Second-order perturbation theory made rigorous: a lower bound on the ¹S energy of Br²⁵⁺

In Br²⁵⁺, N = 10 electrons move around a fixed nucleus of charge Z = 35. In atomic units their nonrelativistic Hamiltonian is H = Σ h_i + Σ 1/r_ij, with h = −½∇² − Z/r and the second sum over the 45 pairs. We bound E, the lowest energy with total spin S = 0, orbital angular momentum L = 0 and even parity, in the continuum and not just in a basis set. H conserves those and the z components of S and L, so we fix them all. States and levels of H always mean those of this sector. Working is shown rounded, but the final bounds have been verified in interval arithmetic from the exact integrals. Bounds on E are rounded outwards, and the windows between them come from the printed numbers. Some other working uses unrounded values, so its last digits may not match, and a number printed as zero may only be small.

Shells and pairs
The levels of h are −Z²/2n², which is −612.5 for the K shell (1s) and −153.125 for the L shell (2s and 2p). Call everything orthogonal to them external, or X. There h ≥ −Z²/18 = −68.1. The lowest occupation of the shells is K²L⁸, with a one-electron energy of −2Z² = −2450. Its only ¹S term comes from the configuration 1s² 2s² 2p⁶. Call it Φ. Here are the hydrogenic pair states ψ, with the mean number of pairs that Φ has in each. The last column is the squared norm of the part of ψ/r₁₂ in which both electrons are external.
pair | number | ⟨r₁₂⟩ | ⟨1/r₁₂⟩ | both external
1s² ¹S | 1 | 0.06250 | 21.88 | 235
1s2s ¹S | 1 | 0.1763 | 8.114 | 44.5
1s2s ³S | 3 | 0.1789 | 6.578 | 1.21
1s2p ¹P° | 3 | 0.1460 | 9.095 | 23.1
1s2p ³P° | 9 | 0.1538 | 7.900 | 5.37
2s² ¹S | 1 | 0.2419 | 5.264 | 10.3
2s2p ¹P° | 3 | 0.1922 | 6.699 | 15.7
2s2p ³P° | 9 | 0.2545 | 4.648 | 1.95
2p² ¹S | 1 | 0.1952 | 7.588 | 40.2
2p² ³P | 9 | 0.2062 | 5.742 | 4.42
2p² ¹D | 5 | 0.2018 | 6.480 | 15.7
The pairs 2s² ¹S and 2p² ¹S have the same symmetry. The element between them is 0.05393 for r₁₂.

The upper bound
Summed over the pairs, the repulsion is 21.88 + 8.114 + 3·6.578 + 3·9.095 + 9·7.900 + 5.264 + 3·6.699 + 9·4.648 + 7.588 + 9·5.742 + 5·6.480 = 307.0, so the hydrogenic state has the energy −2143.0. With Z − q in place of Z in its orbitals, it has −2(Z² − q²) + 8.771(Z − q). That is least at q = 2.19, and gives E ≤ −2152.6. Hydrogenic orbitals with the separate charges 34.6 for 1s, 32.7 for 2s and 31 for 2p, made orthogonal in order of n, give E ≤ −2157.4.

Floors under the other states
Bazley's inequality says that 1/r₁₂ ≥ Π(Π r₁₂ Π)⁻¹Π for any projector Π on pair states. For each pair we may choose Π according to where the other electrons are, since that commutes with everything that acts on the pair. Take Π to project on the KK, KL or LL pair states, whichever makes the number of K electrons 2. The resulting Hamiltonian conserves the occupation of the shells. With two K electrons, each pair within the K and L shells keeps a repulsion of 1/⟨r₁₂⟩. The exception is 2s² ¹S with 2p² ¹S, whose 2 × 2 matrix has to be inverted. That gives them 4.406 and 5.459, with −1.217 between them. All other pairs keep nothing.

In K²L⁷X, the K and L electrons must have spin 1/2. Of such terms, 1s² 2s² 2p⁵ ²P° keeps the least repulsion, 16.00 + 5.672 + 3·5.590 + (5/2)·6.852 + (15/2)·6.504 + 4.406 + (5/2)·5.203 + (15/2)·3.930 + (2/3)·5.459 + 6·4.848 + (10/3)·4.955 = 200.5. In the same way, each other occupation that occurs in the sector has a floor under its energy.
occupation | one-electron energy ≥ | lowest term | repulsion kept | floor
K²L⁷X | −2364.9 | 1s² 2s² 2p⁵ ²P° | 200.5 | −2164.4
K²L⁶X² | −2279.9 | 1s² 2s² 2p⁴ ³P | 159.0 | −2120.8
KL⁸X | −1905.6 | – | 0 | −1905.6
KL⁷X² | −1820.5 | – | 0 | −1820.5
L⁸X² | −1361.1 | – | 0 | −1361.1
Of the remaining occupations that symmetry doesn't rule out, K²L⁵X³ has the lowest floor, −2072.4.
Φ itself keeps a repulsion of 246.8, for an energy of −2203.2. So far, then, E ≥ −2203.3.

Treating Φ exactly
We needn't give up any repulsion in Φ. Let μ = ⟨Φ|H|Φ⟩ = −2143.0, and let R = (H − μ)Φ be the residual. Divide the states orthogonal to Φ into parts, such that H is at least the operator that equals μ + g_c on part c, and let w_c be the squared norm of R in that part. For a state aΦ + Σ χ_c, completing the square in each χ_c gives
⟨H − μ + x⟩ ≥ x|a|² + Σ [2 Re(a⟨χ_c|R⟩) + (x + g_c)|χ_c|²] ≥ [x − Σ w_c/(x + g_c)]|a|².
So E ≥ μ − x whenever every x + g_c is positive and x ≥ Σ w_c/(x + g_c). This is the Feshbach–Schur, or Löwdin, bound. Each gap g_c is a floor less μ.

Since Φ is an eigenstate of Σ h_i, R is just the part of (Σ 1/r_ij)Φ that is orthogonal to Φ. Its weight in K²L⁶X² is 10.3 + 3·15.7 + 9·1.95 + 40.2 + 9·4.42 + 5·15.7 = 234. Its weight in K²L⁷X can be estimated from the spherical mean Y(r) of the potential that an outer electron feels from the others. The external part of Y times its orbital has a squared norm of ⟨Y²⟩ less the part within K and L, which is 3279 − 2986 = 293 for 2s and 3898 − 3616 = 283 for 2p. That adds up to 2283 over the outer electrons, and with exchange and the other moves it is 1970. Its whole squared norm is the variance σ² = 2744, and the lowest gap is g = −21.4. Temple's inequality needs a gap g well above zero, and is of no use here. Our inequality with a single part needs x(x − 21.4) = 2744, or x = 64.2. But not all of R lies at the lowest floor. With one part for each occupation, x = 58.0:
part | weight w | gap g | w/(x + g)
K²L⁷X | 1970 | −21.4 | 53.9
K²L⁶X² | 234 | 22.2 | 2.9
KL⁸X | 140 | 237.5 | 0.5
KL⁷X² | 166 | 322.5 | 0.4
L⁸X² | 235 | 781.9 | 0.3

Step 1
We can divide a part further by the hydrogenic shell n of its external electrons, counting the continuum as n = ∞. Beyond shell n, each has h ≥ −Z²/2(n + 1)². At each step we try separating the next shell wherever we can, as far as n = 4 for one external electron and n = 3 for two.

Fixing the angular momentum l of a lone external electron fixes the parity of the others and limits their L, which can rule out their lowest term. In each part of K²L⁷X that isn't yet divided by l, we try separating l = 0, the only l with any weight that would raise the floor.

The Hamiltonian H′ behind the floors discards D = H − H′ ≥ 0, whose mean in Φ is Δ = 307.0 − 246.8 = 60.2. With P = |Φ⟩⟨Φ|, our bound amounts to dropping (1 − P)D(1 − P). If we drop (1 − τP)D(1 − τP) instead, R is multiplied by τ, and Φ loses (1 − τ)²Δ. Writing s = Σ w_c/(x + g_c), the condition becomes x ≥ (1 − τ)²Δ + τ²s, which at the best τ is x ≥ sΔ/(s + Δ).

Of the six divisions that we try, we list the best two.
try | x falls by
separate n = 3 in K²L⁷X | 7.3
separate l = 0 in K²L⁷X | 0.6
use the discarded repulsion | 18.5
So we use the discarded repulsion. Then x = 39.4, with s = 114.4.

Step 2
Of the six divisions that we try, we list the best three.
try | x falls by
separate n = 3 in K²L⁷X | 4.0
separate l = 0 in K²L⁷X | 0.4
separate n = 3 in K²L⁶X² | 0.1
So we separate n = 3 in K²L⁷X. Then x = 35.5, with:
part | weight w | gap g | w/(x + g)
K²L⁷X with n = 3 for X | 746 | −21.4 | 53.1
K²L⁷X with n ≥ 4 for X | 1224 | 8.3 | 27.9

Step 3
The floors don't need any repulsion in Φ. So where Π would put a pair's electron back in the L shell to make K²L⁸, we can instead project on pairs with that electron in shell n = 3. The largest eigenvalue of r₁₂ is under 13.62/Z with a K partner and 16.81/Z with an L partner, so that shell's floor in K²L⁷X rises by 35(2/13.62 + 7/16.81) = 19.7. But Φ then keeps only its KK repulsion, so Δ grows to 291.0.

Of the seven divisions that we try, we list the best three.
try | x falls by
separate l = 0 in K²L⁷X with n = 3 for X | 0.3
separate n = 4 in K²L⁷X | 0.5
separate n = 3 in K²L⁶X² | 0.2
let the n = 3 electron of K²L⁷X feel the repulsion | −5.9
So we separate n = 4 in K²L⁷X. Then x = 34.9, with:
part | weight w | gap g | w/(x + g)
K²L⁷X with n = 4 for X | 203 | 8.3 | 4.7
K²L⁷X with n ≥ 5 for X | 1021 | 22.1 | 17.9

Step 4
Of the seven divisions that we try, we list the best three.
try | x falls by
separate l = 0 in K²L⁷X with n = 3 for X | 0.3
separate l = 0 in K²L⁷X with n ≥ 5 for X | 0.0
separate n = 3 in K²L⁶X² | 0.2
let the n = 3 electron of K²L⁷X feel the repulsion | −4.5
We keep a try only if it lowers x by at least 1.2%, before rounding. Here none does, so we stop.

The proof
Take x = 35.0. The lowest gap of any state is −21.4, so every x + g_c is positive, and Σ w_c/(x + g_c) = 746.39/13.573 + 202.52/43.348 + 1021.1/57.129 + 233.65/57.190 + 140.19/272.47 + 165.89/357.53 + 234.69/816.91 = 82.89. With Δ = 60.20, that makes sΔ/(s + Δ) = 34.87 ≤ x. So E ≥ μ − 35.0, with μ ≥ −2143.1.

Result
−2178.1 ≤ E ≤ −2157.4. The window of 20.7 is 6.7% of the hydrogenic state's repulsion, where Bazley's inequality alone left 45.9.